Six particles of charge −1 and two of charge 3 in a parabolic dot, at coupling 0.062

In the 3D continuum and in oscillator units, H = Σ (pᵢ² + rᵢ²)/2 + 0.062Σ qᵢqⱼ/rᵢⱼ, with each pair counted once, q = −1 for six particles and q = 3 for two, and no exchange symmetry imposed. Bound the lowest energy E.

Final and intermediate bounds are rounded outwards (lower ones down, upper ones up). Gaps come from the printed numbers.

1. Hall and Post's identity. Σ pᵢ² = ((Σ pᵢ)² + Σ (pᵢ − pⱼ)²)/8, and the same holds for positions. A pair has r = rᵢⱼ, −i∇ = (pᵢ − pⱼ)/2 and g = 4qᵢqⱼ times the coupling. H is the centre of mass, at 3/2, plus 1/4 of a sum over pairs of h = −∇² + r²/4 + g/r, with g = 0.248 for 15 −− pairs, 2.232 for one ++ pair and −0.744 for twelve +− pairs. Replacing each h by its lowest level bounds E from below. That is an s level, so only s levels count here. At g = 0 the first two are 3/2 and 7/2. In the first, ⟨1/r⟩ = √(2/π), which is between 0.79788 and 0.79789, ⟨r⟩ is twice that, and 1/r has the variance 1 − 2/π < 0.3634.

2. Shared kinetic energy and Bazley. An attraction can take a share t of the kinetic energy, which makes a hydrogen atom at −g²/(4t) and leaves an oscillator scaled by √(1 − t). By Cauchy–Schwarz, a repulsion lifts the lowest level by at least g/⟨r⟩, up to the next s level (Bazley).
g = 0.248: h ≥ 1.5 + min(0.248/(2·0.79789), 2) ≥ 1.65540
g = 2.232: h ≥ 1.5 + min(2.232/(2·0.79789), 2) ≥ 2.89868
g = −0.744: h ≥ 1.5·√0.6 − 0.744²/(4·0.4) ≥ 0.81593
So E ≥ 3/2 + (15/4)·1.65540 + (1/4)·2.89868 + 3·0.81593 ≥ 10.8802.

3. Temple's inequality. In the ground state at g = 0, h has the mean 3/2 + g√(2/π) and the variance g²(1 − 2/π). If the mean is below the second s level, the lowest is at least mean − variance/(second − mean). A repulsion only raises levels, and for an attraction, Weyl's inequality bounds the second s level by the oscillator's second plus the atom's first.
g = 0.248: the second s level is at least 3.5, and the mean is between 1.69787 and 1.69788, so h ≥ 1.69787 − 0.3634·0.248²/(3.5 − 1.69788) ≥ 1.68546.
g = 2.232: the second s level is at least 3.5, and the mean is between 3.28087 and 3.28088, so h ≥ 3.28087 − 0.3634·2.232²/(3.5 − 3.28088) ≥ −4.98125, and step 2's value stays.
g = −0.744: the second s level is at least 3.5·√0.74 − 0.744²/(4·0.26) ≥ 2.478, and the mean is between 0.90637 and 0.90638, so h ≥ 0.90637 − 0.3634·0.744²/(2.478 − 0.90638) ≥ 0.77837, and step 2's value stays.
So E ≥ 3/2 + (15/4)·1.68546 + (1/4)·2.89868 + 3·0.81593 ≥ 10.9929.

4. A squeezed Gaussian. Any state's mean energy bounds E from above. Take the ground state without charges, and multiply the variance of each relative (Jacobi) mode by some u, which makes its energy 0.75(u + 1/u). A pair whose variance is multiplied by s has ⟨1/r⟩ = √(2/π)/√s. A like pair has its group's factor. The variance of a +− pair comes from each particle's offset from its group's centre, with the share (n − 1)/(2n) for a group of n, and the rest from the centres' separation. Take u = 1 for the five modes within the negative charges, 1 for the mode within the positive charges and 0.84 for the motion of one sign against the other. A +− pair's variance is then multiplied by 5/12 + 1/4 + (1/3)·0.84 = 71/75.
The relative oscillators give 0.75·(5·(1 + 1) + 1 + 1 + 0.84 + 1/0.84) ≤ 10.52286, and the charges 0.062·√(2/π)·(15 + 9 − 36/√(71/75)) ≤ −0.64310. So E ≤ 3/2 + 10.52286 − 0.64310 ≤ 11.3798.

Result: 10.9929 ≤ E ≤ 11.3798. Relative to the attraction in the free ground state, 12·0.186·√(2/π) ≈ 1.78, the gaps are 28.1% (shared kinetic energy and Bazley) and 21.7% (Temple). So the charges lower the energy from 12.

Second case. H = Σ (pᵢ² + rᵢ²)/2 + 0.083Σ qᵢqⱼ/rᵢⱼ, with each pair counted once, q = −1 for six particles and q = 3 for two, and no exchange symmetry imposed.

1. Hall and Post's identity. H is the centre of mass, at 3/2, plus 1/4 of a sum over pairs of h = −∇² + r²/4 + g/r, with g = 0.332 for 15 −− pairs, 2.988 for one ++ pair and −0.996 for twelve +− pairs.

2. Shared kinetic energy and Bazley.
g = 0.332: h ≥ 1.5 + min(0.332/(2·0.79789), 2) ≥ 1.7080
g = 2.988: h ≥ 1.5 + min(2.988/(2·0.79789), 2) ≥ 3.3724
g = −0.996: h ≥ 1.5·√0.5 − 0.996²/(4·0.5) ≥ 0.5646
So E ≥ 3/2 + (15/4)·1.7080 + (1/4)·3.3724 + 3·0.5646 ≥ 10.441.

3. Temple's inequality.
g = 0.332: the second s level is at least 3.5, and the mean is between 1.7648 and 1.7649, so h ≥ 1.7648 − 0.3634·0.332²/(3.5 − 1.7649) ≥ 1.7417.
g = 2.988: the second s level is at least 3.5, and the mean is between 3.8840 and 3.8841, which is too weak for Temple's inequality, so step 2's value stays.
g = −0.996: the second s level is at least 3.5·√0.66 − 0.996²/(4·0.34) ≥ 2.113, and the mean is between 0.7053 and 0.7054, so h ≥ 0.7053 − 0.3634·0.996²/(2.113 − 0.7054) ≥ 0.4491, and step 2's value stays.
So E ≥ 3/2 + (15/4)·1.7417 + (1/4)·3.3724 + 3·0.5646 ≥ 10.568.

4. A squeezed Gaussian. Take u = 1 for the five modes within the negative charges, 1 for the mode within the positive charges and 0.8 for the motion of one sign against the other. A +− pair's variance is then multiplied by 5/12 + 1/4 + (1/3)·0.8 = 14/15.
The relative oscillators give 0.75·(5·(1 + 1) + 1 + 1 + 0.8 + 1/0.8) = 10.5375, and the charges 0.083·√(2/π)·(15 + 9 − 36/√(14/15)) ≤ −0.8783. So E ≤ 3/2 + 10.5375 − 0.8783 ≤ 11.160.

Result: 10.568 ≤ E ≤ 11.160. Relative to the attraction in the free ground state, 12·0.249·√(2/π) ≈ 2.38, the gaps are 30.2% (shared kinetic energy and Bazley) and 24.9% (Temple). So the charges lower the energy from 12.

Third case. H = Σ (pᵢ² + rᵢ²)/2 + 0.12Σ qᵢqⱼ/rᵢⱼ, with each pair counted once, q = −1 for six particles and q = 3 for two, and no exchange symmetry imposed.

1. Hall and Post's identity. H is the centre of mass, at 3/2, plus 1/4 of a sum over pairs of h = −∇² + r²/4 + g/r, with g = 0.48 for 15 −− pairs, 4.32 for one ++ pair and −1.44 for twelve +− pairs.

2. Shared kinetic energy and Bazley.
g = 0.48: h ≥ 1.5 + min(0.48/(2·0.79789), 2) ≥ 1.8007
g = 4.32: h ≥ 1.5 + min(4.32/(2·0.79789), 2) = 3.5
g = −1.44: h ≥ 1.5·√0.36 − 1.44²/(4·0.64) = 0.09
So E ≥ 3/2 + (15/4)·1.8007 + (1/4)·3.5 + 3·0.09 ≥ 9.397.

3. Temple's inequality.
g = 0.48: the second s level is at least 3.5, and the mean is between 1.8829 and 1.8830, so h ≥ 1.8829 − 0.3634·0.48²/(3.5 − 1.8830) ≥ 1.8311.
g = 4.32: the second s level is at least 3.5, and the mean is between 4.9468 and 4.9469, which is too weak for Temple's inequality, so step 2's value stays.
g = −1.44: the second s level is at least 3.5·√0.53 − 1.44²/(4·0.47) ≥ 1.445, and the mean is between 0.3510 and 0.3511, so h ≥ 0.3510 − 0.3634·1.44²/(1.445 − 0.3511) ≥ −0.3379, and step 2's value stays.
So E ≥ 3/2 + (15/4)·1.8311 + (1/4)·3.5 + 3·0.09 ≥ 9.511.

4. A squeezed Gaussian. Take u = 1 for the five modes within the negative charges, 0.97 for the mode within the positive charges and 0.7 for the motion of one sign against the other. A +− pair's variance is then multiplied by 5/12 + (1/4)·0.97 + (1/3)·0.7 = 0.8925.
The relative oscillators give 0.75·(5·(1 + 1) + 0.97 + 1/0.97 + 0.7 + 1/0.7) ≤ 10.5972, and the charges 0.12·√(2/π)·(15 + 9/√0.97 − 36/√0.8925) ≤ −1.3374. So E ≤ 3/2 + 10.5972 − 1.3374 ≤ 10.760.

Result: 9.511 ≤ E ≤ 10.760. Relative to the attraction in the free ground state, 12·0.36·√(2/π) ≈ 3.45, the gaps are 39.5% (shared kinetic energy and Bazley) and 36.2% (Temple). So the charges lower the energy from 12.